A particle in a polyomino of 22 squares

· A · · · ·
B C D E · ·
F G H I J ·
K L M N O P
Q R S T U V

A to V are unit squares. Bound the lowest eigenvalue λ of the continuum −∇² in the lettered region, with ψ = 0 on its walls. How much does λ rise when one square is removed?

Bounds, including those on each rise, are rounded outwards (lower ones down, upper ones up). Gaps and rises come from the printed bounds.

Enlarging the region lowers λ, so the enclosing 6×5 box gives λ ≥ π²(1/36 + 1/25) ≥ 0.6689. Rounding it into a disc of the same area 22 also lowers it (Faber–Krahn), so λ ≥ 2.4048²π/22 ≥ 0.8258. Along a wall-to-wall chord of length ℓ, the kinetic energy is at least π²/ℓ² per unit probability. Summed over the axis-parallel chords through a point, 1/ℓ² is 1/36 + 1/25 = 61/900 in L and R; 1/25 + 1/25 = 2/25 in G; 1/36 + 1/16 = 13/144 in K, M, N, Q, S and T; 1/25 + 1/16 = 41/400 in C, F, H and I; 1/16 + 1/16 = 1/8 in B, D and E; 1/36 + 1/9 = 5/36 in O and U; and no less in A, J, P and V. So λ ≥ 61π²/900 ≥ 0.6689.

The inscribed 4×4 rectangle BCDEFGHIKLMNQRST gives λ ≤ π²/8 ≤ 1.234. A better trial state mixes the normalized ground states of two rectangles, each extended by zero: u₁ on BCDEFGHIKLMNQRST (4×4, level 1.234) and u₂ on FGHIJKLMNOQRSTU (5×3, level 1.492). Where they overlap, (∫uᵢuⱼ, ∫∇uᵢ·∇uⱼ) is (0.828, 0.839) for u₁u₂. These are rounded to the safe side, and ψ = 5u₁ + 2u₂ has ∫ψ² ≥ 45.56 and ∫|∇ψ|² ≤ 53.598, so λ ≤ 1.177.

Hersch's method gives each shared edge its own number p, and adds p∫ψ² over that edge to the energy on one side and −p∫ψ² on the other, which changes nothing in total. Each square then separates into intervals with these Robin coefficients at their ends (∞ at walls), and λ is at least the lowest square's level. The table gives each interval's two coefficients and its ground state, with rounded constants and coordinates measured within the square, and adds up the exact levels, each rounded down.

square | x ends: ground state | y ends: ground state | level ≥
A | (∞, ∞): sin(πx) | (−2.99, ∞): sinh(2.97(1−y)) | 9.869 − 8.848 = 1.021
B | (∞, −1.04): sinh(0.348x) | (−0.59, ∞): sin(1.06(1−y)) | −0.121 + 1.133 = 1.012
C | (1.04, 0.07): cos(0.922x − 0.85) | (−0.68, 2.99): sin(0.395(1−y) + 0.13) | 0.849 + 0.155 = 1.004
D | (−0.07, 0.37): cos(0.499x + 0.14) | (−0.73, ∞): sin(0.876(1−y)) | 0.248 + 0.767 = 1.015
E | (−0.37, ∞): sin(1.29(1−x)) | (−1.21, ∞): sinh(0.811(1−y)) | 1.668 − 0.658 = 1.010
F | (∞, −0.83): sin(0.702x) | (0.02, 0.59): cos(0.717y − 0.028) | 0.492 + 0.513 = 1.005
G | (0.83, −0.16): cos(0.661x − 0.90) | (0.02, 0.68): cos(0.758y − 0.026) | 0.436 + 0.574 = 1.010
H | (0.16, 0.31): cos(0.669x − 0.23) | (−0.02, 0.73): cos(0.747y + 0.027) | 0.447 + 0.558 = 1.005
I | (−0.31, 1.11): sin(0.598(1−x) + 0.49) | (−0.14, 1.21): cos(0.810y + 0.17) | 0.358 + 0.655 = 1.013
J | (−1.11, ∞): sinh(0.581(1−x)) | (−0.5, ∞): sin(1.17(1−y)) | −0.338 + 1.358 = 1.020
K | (∞, −0.86): sin(0.639x) | (0.8, −0.02): cos(0.775y − 0.80) | 0.408 + 0.601 = 1.009
L | (0.86, −0.19): cos(0.642x − 0.93) | (0.79, −0.02): cos(0.771y − 0.80) | 0.411 + 0.595 = 1.006
M | (0.19, 0.2): cos(0.615x − 0.30) | (0.77, 0.02): cos(0.795y − 0.77) | 0.377 + 0.631 = 1.008
N | (−0.2, 0.64): cos(0.521x + 0.37) | (0.73, 0.14): cos(0.863y − 0.70) | 0.271 + 0.744 = 1.015
O | (−0.64, 1.72): sinh(0.124(1−x) + 0.072) | (0.62, 0.5): cos(1.01y − 0.55) | −0.016 + 1.020 = 1.004
P | (−1.72, ∞): sinh(1.58(1−x)) | (0.6, ∞): sin(1.88(1−y)) | −2.497 + 3.533 = 1.036
Q | (∞, −0.85): sin(0.661x) | (∞, −0.8): sin(0.759y) | 0.436 + 0.576 = 1.012
R | (0.85, −0.19): cos(0.638x − 0.93) | (∞, −0.79): sin(0.777y) | 0.406 + 0.604 = 1.010
S | (0.19, 0.17): cos(0.591x − 0.31) | (∞, −0.77): sin(0.812y) | 0.349 + 0.659 = 1.008
T | (−0.17, 0.53): cos(0.490x + 0.33) | (∞, −0.73): sin(0.876y) | 0.240 + 0.767 = 1.007
U | (−0.53, 1.03): sinh(0.198(1−x) + 0.20) | (∞, −0.62): sin(1.03y) | −0.040 + 1.057 = 1.017
V | (−1.03, ∞): sinh(0.301(1−x)) | (∞, −0.6): sin(1.05y) | −0.091 + 1.108 = 1.017

Hence λ ≥ 1.004, set by C and O. Subdividing tightens this. Each row below uses the optimal p on its grid for the lower bound, and Rayleigh–Ritz with piecewise biquadratic functions for the upper one. Graded parts grow as 1:3:5:… from both ends.

parts per side | numbers p | functions | lower | upper | gap/upper | time
1 | 33 | 67 | 1.010 | 1.045 | 3.3% | 10 ms
2 equal | 154 | 309 | 1.022 | 1.041 | 1.8% | 20 ms
4 equal | 660 | 1321 | 1.0309 | 1.0392 | 0.80% | 70 ms
8 equal | 2728 | 5457 | 1.0350 | 1.0387 | 0.36% | 0.3 s
8 graded | 2728 | 5457 | 1.0364 | 1.0384 | 0.19% | 0.3 s
16 graded | 11088 | 22177 | 1.03771 | 1.03826 | 0.053% | 2.0 s

The certificate's 1.004 closes 84% of the gap between Faber–Krahn's 0.8258 and the upper bound 1.03826.

Removing a square can only raise λ. The same method encloses the new level, here for seven of the squares, favouring the well-occupied ones, beside the (uncertified) probability that each held before. Rises are measured from [1.03771, 1.03826].

removed | probability | lower | upper | rise
D | 3.3% | 1.338 | 1.341 | 28% to 30%
G | 12% | 1.597 | 1.601 | 53% to 55%
H | 15% | 2.091 | 2.097 | 101% to 103%
I | 7.7% | 1.523 | 1.526 | 46% to 48%
L | 11% | 1.635 | 1.640 | 57% to 59%
M | 16% | 2.241 | 2.249 | 115% to 117%
O | 2.7% | 1.185 | 1.187 | 14% to 15%